Closing an energy window from both sides: 11 electrons in 8 orbitals of the radical C[As]O with its C–As–O angle at 105°

The radical CH₄AsO (SMILES C[As]O), with its C–As–O angle set to 105°. Bond lengths in Å: C–As 1.96; As–O 1.81. We keep 11 electrons in 8 localized ROHF/def2-SVP orbitals of the doublet, and freeze the other 40. Filled in the mean field: 1 = σ(As–O), 2 = sp(O), 3 = σ(C–As), 4 = s(As), 5 = p(O). Half filled: 6 = p(As). Empty: 7 = σ*(As–O), 8 = σ*(C–As).

H = Σ h_pq E_pq + ½ Σ (pq|rs)(E_pq E_rs − δ_qr E_ps), where E_pq = a_p†a_q + b_p†b_q, and a and b annihilate up and down electrons. Our bounds are for this finite model, defined by these rounded integrals, with h_pq = h_qp, (pq|rs) = (qp|rs) = (rs|pq) and all others zero. Repulsion integrals under 15 were replaced by their mean field. All energies are in millihartree.
h11 = −5425, h22 = −5107, h33 = −3533, h44 = −3552, h55 = −4865, h66 = −3299, h77 = −3779, h88 = −2978, h12 = −322, h13 = −51, h14 = −151, h17 = 577, h18 = −117, h23 = −27, h24 = 20, h27 = 61, h28 = −165, h34 = −182, h37 = −35, h38 = 308, h47 = −361, h48 = 110, h56 = 309, h78 = 207
(11|11) = 775, (11|22) = 583, (11|33) = 272, (11|44) = 305, (11|55) = 626, (11|66) = 319, (11|77) = 493, (11|88) = 294, (22|22) = 866, (22|33) = 218, (22|44) = 219, (22|55) = 669, (22|66) = 256, (22|77) = 396, (22|88) = 235, (33|33) = 577, (33|44) = 308, (33|55) = 224, (33|66) = 321, (33|77) = 305, (33|88) = 475, (44|44) = 486, (44|55) = 245, (44|66) = 384, (44|77) = 361, (44|88) = 326, (55|55) = 703, (55|66) = 280, (55|77) = 412, (55|88) = 244, (66|66) = 380, (66|77) = 336, (66|88) = 317, (77|77) = 414, (77|88) = 312, (88|88) = 437
(12|12) = 37, (15|15) = 65, (17|17) = 117, (25|25) = 77, (27|27) = 24, (34|34) = 16, (36|36) = 15, (38|38) = 114, (46|46) = 77, (47|47) = 54, (48|48) = 38, (56|56) = 34, (57|57) = 17, (67|67) = 20, (68|68) = 19, (78|78) = 21
(11|12) = 36, (11|14) = 24, (11|17) = −157, (11|18) = 30, (11|27) = −20, (11|28) = 27, (11|37) = 17, (11|38) = −51, (11|47) = 74, (11|56) = −65, (11|78) = −49, (22|12) = 35, (22|17) = −162, (22|18) = 32, (22|27) = 31, (22|28) = 49, (22|37) = 15, (22|38) = −28, (22|47) = 50, (22|56) = −106, (22|78) = −44, (33|17) = 35, (33|18) = −19, (33|34) = 33, (33|38) = 67, (33|48) = −61, (33|56) = 22, (44|17) = 50, (44|27) = −26, (44|37) = −15, (44|38) = −64, (44|48) = 19, (44|56) = 31, (44|78) = 18, (55|12) = 28, (55|17) = −156, (55|18) = 30, (55|28) = 31, (55|38) = −35, (55|47) = 57, (55|56) = −104, (55|78) = −40, (66|17) = 27, (66|27) = −17, (66|34) = 15, (66|38) = −49, (66|48) = −15, (66|56) = 24, (77|17) = −41, (77|27) = −18, (77|38) = −49, (77|47) = 26, (77|56) = −16, (77|78) = −16, (88|17) = 28, (88|27) = −15, (88|34) = 17, (88|38) = 50, (88|48) = −37, (88|56) = 18
(12|17) = −17, (12|27) = −20, (14|47) = 21, (15|25) = 38, (15|57) = −19, (15|67) = 17, (17|18) = −23, (17|28) = −16, (17|56) = 48, (17|78) = 17, (25|26) = −21, (34|48) = −22, (36|46) = 15, (36|68) = −16, (45|46) = 15, (46|68) = −18

We want a narrow window on the energy E of the lowest doublet. Is the lower bound or the trial state more at fault? The variational 2-RDM (two-electron reduced density matrix) lower bound, or bootstrap, is a semidefinite program. Its unknowns are the one- and two-body moments (expectation values), and it minimizes ⟨H⟩ under conditions that the true state meets. The moments that it finds, the minimizer, need not be those of any state. They can be taken real, and averaged over spin rotations and the changes of orbitals' signs that leave H unchanged. For an open shell, averaging over rotations makes the program smaller but the bound weaker. We start with the sum rules ⟨N⟩ = 11, ⟨E_pq N⟩ = 11⟨E_pq⟩ and ⟨S²⟩ = ¾, and with ⟨O†O⟩ ≥ 0 for every O that removes two electrons (the P condition), adds two (Q) or moves one (G). At each step we try further conditions, going on to larger ones, up to a limit, if none gains much. We shortlist them by their results, and from that list keep the cheapest that gains at least three quarters as much as the best. We then try some larger trial states, and take the smallest that would gain more than that condition did. As if full CI were out of reach, we allow at most 856 coefficients.

For orbital 1, say, α1 = a1†a1, β1 = b1†b1, α1′ = 1 − α1, n1 = E11, m1 = 2 − n1, q1 = n1 − 1, S1 is its spin, and z1, s1 and d1 project on zero, single and double occupation. A configuration lists the number of electrons in each orbital. The upper bound comes from a cheap configuration-interaction (CI) trial state, here CI in the configurations 22222100, 22022102, 02222120, 12221210, 22202120, 22202102, 22122101 and 22212101, at −27601.589. Its main configurations, with their weights rounded down, are 22222100 98.1%, 22022102 0.82%, 02222120 0.42%, 12221210 0.20%, 22202120 0.16%, 22122101 0.11%. We start from the minimizer's likeliest configuration, and add others, now and later, in order of their gains in perturbation theory. Numbers are computed in floating point unless they are called proved. Proved bounds are rounded outwards. Unproved energies and gains can be off by 1 in their last digit, as we round them so that they add up. Working uses the printed numbers, an expectation value given without working uses the unrounded moments, and a 0 may be a small number rounded.

Step 1. P, Q and G give −27611.818, which leaves a gap of 10.229. We show a few of the moments, rounded, in units of 10⁻⁴. We mostly pick ones that differ a lot from the trial state's, or that a test below depends on.
moment | meaning | trial state | minimizer
n7 | electrons in σ*(As–O) | 139 | 311
z4 | s(As) empty | 22 | 62
m3n7 | holes in σ(C–As) times electrons in σ*(As–O) | 0 | 346
n7n8 | electrons in σ*(As–O) times electrons in σ*(C–As) | 0 | 438
S4·S6 | spin correlation of s(As) and p(As) | −4 | −26
E21 | an electron from σ(As–O) to sp(O) | 0 | 63
E71 | an electron from σ(As–O) to σ*(As–O) | 0 | 199
Against the trial state, the minimizer changes the terms of H that move no electrons by +21.31. Among the others, it saves most on moving an electron from σ(As–O) to sp(O) (−3.26), then an electron from σ(As–O) to σ*(As–O) (−3.10), then two electrons from σ(As–O) and p(O) to p(As) and σ*(As–O) (−3.01).

Erdahl's T1 condition is ⟨O†O + OO†⟩ ≥ 0 for any sum O of products of three annihilators. The three-body terms cancel. T2 is like T1, but for products of a creator followed by two annihilators. The negative eigenvalues of the whole T1 matrix, over spin orbitals, add up to −987 in those units, with most weight on products of the orbitals 368 (16%), 377 (10%), 348 (6%) and 188 (5%). Those of T2 add up to −7361, led by 8†37 (5%), 7†18 (4%), 8†68 (4%) and 8†38 (3%).

To find the numbered tests, we scan thousands of simple inequalities at the minimizer, and pick a few that it breaks, favouring short ones with a large estimated gain.

(1) An odd number of electrons in p(As) leaves a net spin. With Y = q6 and T = 2 S4 + S6, Y + 2Tz is odd, so its square is at least 1, and averaging over rotations gives 3Y² + 4T² ≥ 3.
⟨Y²⟩ = ⟨1 − s6⟩ = 10000 − 9855 = 145
⟨T²⟩ = ⟨3 s4 + ¾ s6 + 4 S4·S6⟩ = 3(16) + ¾(9855) + 4(−26) ≈ 7335
⟨3Y² + 4T² − 3⟩ = 3(145) + 4(7335) − 30000 = −225, which is impossible. The trial state gives 18.4.

(2) While s(As) holds one electron, the other orbitals have spin 0 or 1, to make ½ in all. Then S4·S = ½(S² + S4² − (S − S4)²) is ¾ or −¼. So S4·S ≥ −¼ s4.
⟨S4·S⟩ = ⟨¾ s4 + S1·S4 + S2·S4 + S3·S4 + S4·S5 + S4·S6 + S4·S7 + S4·S8⟩ = ¾(16) + (−7) + (−1) + (−3) + (−1) + (−26) + 0 + 0 = −26
⟨¼ s4 + S4·S⟩ = ¼(16) + (−26) = −22, which is impossible. The trial state gives 4.2.

Braces limit O to some orbitals. Three sets in braces give the orbitals for each of O's three factors. Doublet or quartet limits O to that spin. We can ask that a few orbitals have a positive reduced density matrix, with only the electron numbers and spins that the other orbitals can complete. Its higher moments are new unknowns, shared with any other condition on those orbitals.
A condition's cost is its number of Lagrange multipliers: one for an equation or inequality, and r(r + 1)/2 for each spin block with r rows, which makes 6304 for P, Q and G. Its least eigenvalue is that of its matrix at the current minimizer, in the moments' units, with a row for each distinct product of operators. Its gain is the rise in the bound when we add it and solve again. A density matrix has a row for each allowed state. Higher moments are chosen to make the least eigenvalue as large as possible, even where kept conditions share them.
To search for good orbitals for a type of condition, we estimate the gains of many choices, solve with up to three of the most promising, and list the best. Other candidates may just take the orbitals of a numbered test. In all we solve with 11 conditions, and list 7.
condition | cost | least eigenvalue | gain
(2) for every choice of orbitals | 8 | – | 0.115
density matrix of {4,6} | 15 | −2.4 | 0.049
(1) for every choice of orbitals | 56 | – | 0.061
quartet T1 on {1,2,3,4,7,8} | 210 | −12 | 0.083
doublet T2 on {3,5,7,8}†{3,6}{3,8} | 406 | −47 | 0.263
density matrix of {3,4,7,8} | 847 | −3.2 | 2.074
T1 on {4,8}{1,3,4,8}{1,3,6,7,8} | 1008 | −54 | 1.032
We keep the density matrix of {3,4,7,8}, and the gap falls to 8.155.

We can also lower the upper bound. The trial state has 11 coefficients, one for each spin-adapted configuration, and we try some with more.
trial state | coefficients | fall in energy
the same CI with 02222111, 11222111, 22221200 and 11222120 added | 21 | 1.955
the same CI with 02222111, 11222111, 22221200, 11222120, 12212120, 22112102, 20222120 and 02221220 added | 27 | 3.496
CI with a fixed number of electrons in each group of orbitals (2 in {1,7}, 2 in {2}, 2 in {3,8}, 2 in {4}, 3 in {5,6}) | 34 | −2.357
CISD (up to two electrons moved from 22222100) | 208 | 4.248
We move to the same CI with 02222111, 11222111, 22221200, 11222120, 12212120, 22112102, 20222120 and 02221220 added, at −27605.085, and the gap falls to 4.659.

Step 2.
moment | meaning | trial state | minimizer
q6 | excess electrons in p(As) | 43 | 114
s6 | p(As) singly occupied | 9957 | 9867
m3q6 | holes in σ(C–As) times excess electrons in p(As) | 0 | 83
S3·S6 | spin correlation of σ(C–As) and p(As) | −6 | 15
E21 | an electron from σ(As–O) to sp(O) | 27 | 63

The negative eigenvalues of T1 add up to −333, led by 368 (29%), 177 (8%), 388 (5%) and 178 (5%). Those of T2 add up to −2572, led by 8†68 (5%), 7†17 (3%), 3†36 (3%) and 6†38 (3%).

(3) This tests the amplitude for moving an electron from σ(C–As) to σ*(C–As) with the T1 operators u = a3b6a8, v = b3a6a8 and w = a6a8b8, writing (u,v) for ⟨u†v + vu†⟩.
(u,u) = ⟨α3β6α8 + α3′β6′α8′⟩ = ⟨¼ m3 + ¼ n8 − ¼ m3q6 − ¼ m3n8 + ¼ q6n8 − ⅓ S3·S6 + ⅓ S3·S8 − ⅓ S6·S8⟩ = ¼(219) + ¼(258) − ¼(83) − ¼(431) + ¼(76) − ⅓(15) + ⅓(1) − ⅓(8) ≈ 2.4
(v,v) = ⟨β3α6α8 + β3′α6′α8′⟩ = ⟨¼ m3 + ¼ n8 − ¼ m3q6 − ¼ m3n8 + ¼ q6n8 − ⅓ S3·S6 − ⅓ S3·S8 + ⅓ S6·S8⟩ = ¼(219) + ¼(258) − ¼(83) − ¼(431) + ¼(76) − ⅓(15) − ⅓(1) + ⅓(8) ≈ 7.1
(w,w) = ⟨α6α8β8 + α6′α8′β8′⟩ = ⟨½ − ½ q6 − ½ n8 + d8 + ½ q6n8⟩ = 5000 − ½(114) − ½(258) + 123 + ½(76) = 4975
(u,v) = ⟨−a3†b6†b3a6⟩ = ⟨⅔ S3·S6⟩ = ⅔(15) = 10
(u,w) = ⟨−a6†b8†b6a3⟩ = ⟨−⅙ E83 − ⅙ E83q6 − ⅓ E63E86⟩ = −⅙(−14) − ⅙(7) − ⅓(593) = −196.5
(v,w) = ⟨−b8†b3 + b8†b3α6 + b8†b3α8⟩ = ⟨−⅙ E83 + ½ E83n8 + ⅓ E83q6 + ⅙ E63E86⟩ = −⅙(−14) + ½(−3) + ⅓(7) + ⅙(593) = 102
For O = 17u − 12v + w, (O,O) = 289(2.4) + 144(7.1) + 4975 − 408(10) + 34(−196.5) − 24(102) = −6518, which is impossible. The trial state gives 5232.

(4) The spin of p(As) can couple to σ(C–As) only while that holds one electron, and S3·S6 is −¾ in a singlet and ¼ in a triplet. So S3·S6 ≤ ¼ s3.
⟨¼ s3 − S3·S6⟩ = ¼(18) − 15 = −10.5, which is impossible. The trial state gives 9.2.

T2′ extends T2 by letting each of its two squares add its own single annihilators, on any of the same orbitals, to O.
We solve with 20 conditions, and list 9. From a long list like this one we also drop some at random, but never the best of all.
condition | cost | least eigenvalue | gain
(3) with any coefficients | 6 | −15 | 0.030
T1 on {3,6,8} | 37 | −25 | 0.076
(4) for every choice of orbitals | 56 | – | 0.021
T1 on {3,4,6,8} | 220 | −40 | 0.199
T1 on {4,8}{1,3,4,8}{1,3,6,7,8} | 1008 | −32 | 0.160
density matrices of {1,3,6,8} and {3,4,6,8} | 1694 | −1.3 | 0.839
T2′ on {1,3,4,6,8}†{3,4,8}{3,4,6,8} | 4120 | −53 | 0.827
T1 on {1,2,3,4,6,7,8} | 6958 | −42 | 0.609
T2′ on {3,4,6,7,8}†{1,6,8}{3,4,7,8} | 9668 | −54 | 0.826
We keep the density matrices of {1,3,6,8} and {3,4,6,8}, and the gap falls to 3.820.

trial state | coefficients | fall in energy
the same CI with 12222110, 22220120, 02022122 and 21221210 added | 33 | 0.626
CISD (up to two electrons moved from 22222100) | 208 | 0.752
multireference CISD (up to two electrons moved from 22222100, 22022102 or 02222120) | 459 | 1.569
CI with at most three singly occupied orbitals | 728 | 1.183
We move to multireference CISD (up to two electrons moved from 22222100, 22022102 or 02222120), at −27606.654, and the gap falls to 2.251.

Step 3.
moment | meaning | trial state | minimizer
d7 | σ*(As–O) doubly occupied | 100 | 120
s6 | p(As) singly occupied | 9939 | 9890
m4n7 | holes in s(As) times electrons in σ*(As–O) | 100 | 170
S6·S7 | spin correlation of p(As) and σ*(As–O) | 0 | 22
E74² | a pair from s(As) to σ*(As–O) | −899 | −1123
Against the trial state, the minimizer changes the terms of H that move no electrons by +5.27. Among the others, it saves most on moving a pair from s(As) to σ*(As–O) (−1.21), then two electrons from σ(As–O) and p(O) to p(As) and σ*(As–O) (−0.73), then an electron from σ(As–O) to sp(O) (−0.71).

The negative eigenvalues of T1 add up to −226, led by 177 (12%), 147 (7%), 117 (7%) and 477 (6%). Those of T2 add up to −1687, led by 7†17 (5%), 4†17 (3%), 7†67 (3%) and 1†48 (2%).

(5) An odd number of electrons in σ(As–O), sp(O), s(As) and σ*(As–O) leaves a net spin. With Y = m1 + m2 + m4 − n7 − 1 and T = S1 + S2 + S4 + S7, Y + 2Tz is odd, so 3Y² + 4T² ≥ 3.
⟨Y²⟩ = ⟨1 − m1 − m2 − m4 + 3 n7 + 2 z1 + 2 z2 + 2 z4 + 2 d7 + 2 m1m2 + 2 m1m4 − 2 m1n7 + 2 m2m4 − 2 m2n7 − 2 m4n7⟩ = 10000 − 210 − 35 − 107 + 3(284) + 2(68) + 2(5) + 2(41) + 2(120) + 2(15) + 2(51) − 2(361) + 2(17) − 2(58) − 2(170) = 9956
⟨T²⟩ = ⟨¾ s1 + ¾ s2 + ¾ s4 + ¾ s7 + 2 S1·S2 + 2 S1·S4 + 2 S1·S7 + 2 S2·S4 + 2 S2·S7 + 2 S4·S7⟩ = ¾(75) + ¾(24) + ¾(24) + ¾(45) + 2(−5) + 2(−8) + 2(−34) + 2(−2) + 2(−6) + 2(−1) = 14
⟨3Y² + 4T² − 3⟩ = 3(9956) + 4(14) − 30000 = −76, which is impossible. The trial state gives 43. Mixing in 76/119 ≈ 64% of the trial state would repair it, so alone it can close at most that much of the gap.

(6) W = S1·S7 − S6·S7 vanishes unless σ*(As–O) has an unpaired electron. If only orbital 1 has one too, W ≥ −¾, and if only 6 has, W ≥ −¼. If both have, W is 0 in the quartet and ±½√3 in the doublets. So, rounding down, W ≥ −⅞ s7.
⟨⅞ s7 + S1·S7 − S6·S7⟩ = ⅞(45) + (−34) − 22 ≈ −16.6, which is impossible. The trial state gives 14.2. So alone it can close at most 16.6/30.8 ≈ 54% of the gap.

We solve with 11 conditions, and list 9.
condition | cost | least eigenvalue | gain
(6) alone | 1 | – | 0.019
(5) alone | 1 | – | 0.011
density matrix of {1,6,7} | 104 | −2.1 | 0.118
density matrix of {1,2,4,7} | 847 | −0.41 | 0.283
quartet T1 | 1596 | −2.7 | 0.007
T2′ on {1,3,4,6,8}†{3,4,8}{3,4,6,8} | 4120 | −4.8 | 0.105
doublet T2 on {1,4,6,7}†{1,4,7,8}{4,6,7,8} | 4278 | −21 | 0.238
T1 on {1,2,3,4,5,7,8} | 6958 | −17 | 0.325
T2′ on {1,4,5,6,7,8}†{1,4,7,8}{1,4,6,7,8} | 14076 | −31 | 0.610
We keep T2′ on {1,4,5,6,7,8}†{1,4,7,8}{1,4,6,7,8}, and the gap falls to 1.641.

trial state | coefficients | fall in energy
the same CI with 22201220, 20221220 and 11221211 added | 466 | 0.052
the same CI with 22201220, 20221220, 11221211, 21211220, 22102121, 12201212, 02021222 and 12211211 added | 478 | 0.080
CISDT (up to three electrons moved from 22222100) | 608 | −0.230
The condition gained more, so the trial state stays.

Step 4.
moment | meaning | trial state | minimizer
q6 | excess electrons in p(As) | 61 | 87
s6 | p(As) singly occupied | 9939 | 9910
n7n8 | electrons in σ*(As–O) times electrons in σ*(C–As) | 13 | 63
E21 | an electron from σ(As–O) to sp(O) | 48 | 62
E71E65 | electrons from σ(As–O) to σ*(As–O) and from p(O) to p(As) | −842 | −915

The negative eigenvalues of T1 add up to −74, led by 177 (23%), 477 (12%), 577 (9%) and 277 (8%). Those of T2 add up to −732, led by 7†17 (4%), 4†28 (3%), 8†68 (3%) and 7†77 (2%).

We solve with 10 conditions, and list 8.
condition | cost | least eigenvalue | gain
density matrices of {1,2,8}, {1,6,7}, {2,3,4} and {5,6,7} | 416 | −0.96 | 0.093
quartet T1 | 1596 | 0.04 | 0.000
T1 on {1,2,3,4,7,8} | 2695 | −5.2 | 0.082
doublet T2 on {1,2,3,4,7}†{1,4,8}{1,3,4,7,8} | 5565 | −4.7 | 0.050
T1 on {1,2,3,4,5,7,8} | 6958 | −6.8 | 0.130
all of T1 | 15792 | −15 | 0.218
quartet T2 | 25200 | −6.1 | 0.308
doublet T2 on {1,2,3,4,5,7,8}†{2,4,6,7,8}{1,3,4,6,7,8} | 47586 | −12 | 0.480
We keep doublet T2 on {1,2,3,4,5,7,8}†{2,4,6,7,8}{1,3,4,6,7,8}, and the gap falls to 1.161.

trial state | coefficients | fall in energy
the same CI with 22201220, 20221220 and 11221211 added | 466 | 0.052
the same CI with 22201220, 20221220, 11221211, 21211220, 22102121, 12201212, 02021222 and 12211211 added | 478 | 0.080
The condition gained more, so the trial state stays.

Step 5.
moment | meaning | trial state | minimizer
n7 | electrons in σ*(As–O) | 252 | 278
s6 | p(As) singly occupied | 9939 | 9921
n7n8 | electrons in σ*(As–O) times electrons in σ*(C–As) | 13 | 56
E21 | an electron from σ(As–O) to sp(O) | 48 | 55
E71E65 | electrons from σ(As–O) to σ*(As–O) and from p(O) to p(As) | −842 | −905
Against the trial state, the minimizer changes the terms of H that move no electrons by +3.22. Among the others, it saves most on moving two electrons from σ(As–O) and p(O) to p(As) and σ*(As–O) (−0.60), then an electron from σ(As–O) to sp(O) (−0.36), then an electron from σ(As–O) to σ*(As–O) (−0.32).

The negative eigenvalues of T1 add up to −34, led by 577 (27%), 177 (20%), 477 (18%) and 668 (7%). Those of T2 add up to −271, led by 4†46 (4%), 8†68 (3%), 1†17 (3%) and 1†57 (3%).

condition | cost | least eigenvalue | gain
quartet T1 | 1596 | 4.1 | 0.000
all of T1 | 15792 | −4.9 | 0.077
doublet T2 on {1,3,4,5,6,7}†{3,4,5,7}{1,3,4,5,6} | 17391 | −2.5 | 0.010
quartet T2 | 25200 | −3.6 | 0.126
T2′ on {1,2,4,5,6,7}†{1,4,7,8}{1,2,3,4,5,6,7,8} | 55138 | −9.0 | 0.518
We keep T2′ on {1,2,4,5,6,7}†{1,4,7,8}{1,2,3,4,5,6,7,8}, and the gap falls to 0.643.

trial state | coefficients | fall in energy
the same CI with 22201220, 20221220 and 11221211 added | 466 | 0.052
the same CI with 22201220, 20221220, 11221211, 21211220, 22102121, 12201212, 02021222 and 12211211 added | 478 | 0.080
The condition gained more, so the trial state stays.

Step 6.
moment | meaning | trial state | minimizer
m3n7 | holes in σ(C–As) times electrons in σ*(As–O) | 6 | 29
n7n8 | electrons in σ*(As–O) times electrons in σ*(C–As) | 13 | 43
S1·S6 | spin correlation of σ(As–O) and p(As) | 0 | −7
E21 | an electron from σ(As–O) to sp(O) | 48 | 53
E71E65 | electrons from σ(As–O) to σ*(As–O) and from p(O) to p(As) | −842 | −877

The negative eigenvalues of T1 add up to −16, led by 177 (36%), 577 (14%), 166 (11%) and 277 (6%). Those of T2 add up to −84, led by 6†67 (8%), 7†66 (7%), 8†68 (7%) and 7†77 (5%).

We solve with 5 conditions, and list 4.
condition | cost | least eigenvalue | gain
density matrix of {1,5,6,7} | 847 | −0.20 | 0.043
all of T1 | 15792 | −4.7 | 0.026
quartet T2 | 25200 | −1.7 | 0.027
T2′ on {1,2,3,4,6,7,8}†{1,4,7,8}{1,3,4,5,6,7,8} | 51957 | −4.8 | 0.148
We keep T2′ on {1,2,3,4,6,7,8}†{1,4,7,8}{1,3,4,5,6,7,8}, and the gap falls to 0.495.

trial state | coefficients | fall in energy
the same CI with 22201220, 20221220 and 11221211 added | 466 | 0.052
the same CI with 22201220, 20221220, 11221211, 21211220, 22102121, 12201212, 02021222 and 12211211 added | 478 | 0.080
The condition gained more, so the trial state stays.

We stop here, as the conditions' gains have become small next to their total so far.

These six additions cost 171298. Leaving out each addition in turn would lose 0.024, 0.091, 0.000, 0.051, 0.170 and 0.148. So T2′ on {1,4,5,6,7,8}†{1,4,7,8}{1,4,6,7,8} could now be dropped. For comparison, with the last trial state, P, Q and G would leave 3.031 with all of T1 at a cost of 15792, or 0.199 with all of T2′ at a cost of 164856.

For the member of the multiplet with Sz = S, which S₊ annihilates, instead of the average over rotations, P, Q and G alone would cost 18200 and leave an energy gap of 2.690.

For the conditions that we kept, the Lagrange multipliers write H as a constant plus terms with nonnegative expectation values (a sum-of-squares certificate, too long to print). Rounding them and the trial state, checking in exact arithmetic and rounding the result outwards proves −27607.150 ≤ E ≤ −27606.653.
Evaluating the certificate in the trial state shows where the remaining gap is, rounded so as to add up: 0.014 in P, 0.060 in Q, 0.048 in G, 0.036 in the density matrix of {3,4,7,8}, 0.020 in the density matrices of {1,3,6,8} and {3,4,6,8}, 0.045 in doublet T2 on {1,2,3,4,5,7,8}†{2,4,6,7,8}{1,3,4,6,7,8}, 0.141 in T2′ on {1,2,4,5,6,7}†{1,4,7,8}{1,2,3,4,5,6,7,8} and 0.131 in T2′ on {1,2,3,4,6,7,8}†{1,4,7,8}{1,3,4,5,6,7,8}. The other condition has under 0.001. Full CI, which is affordable here, gives −27606.765, so 0.111 of the gap is the trial state's own error.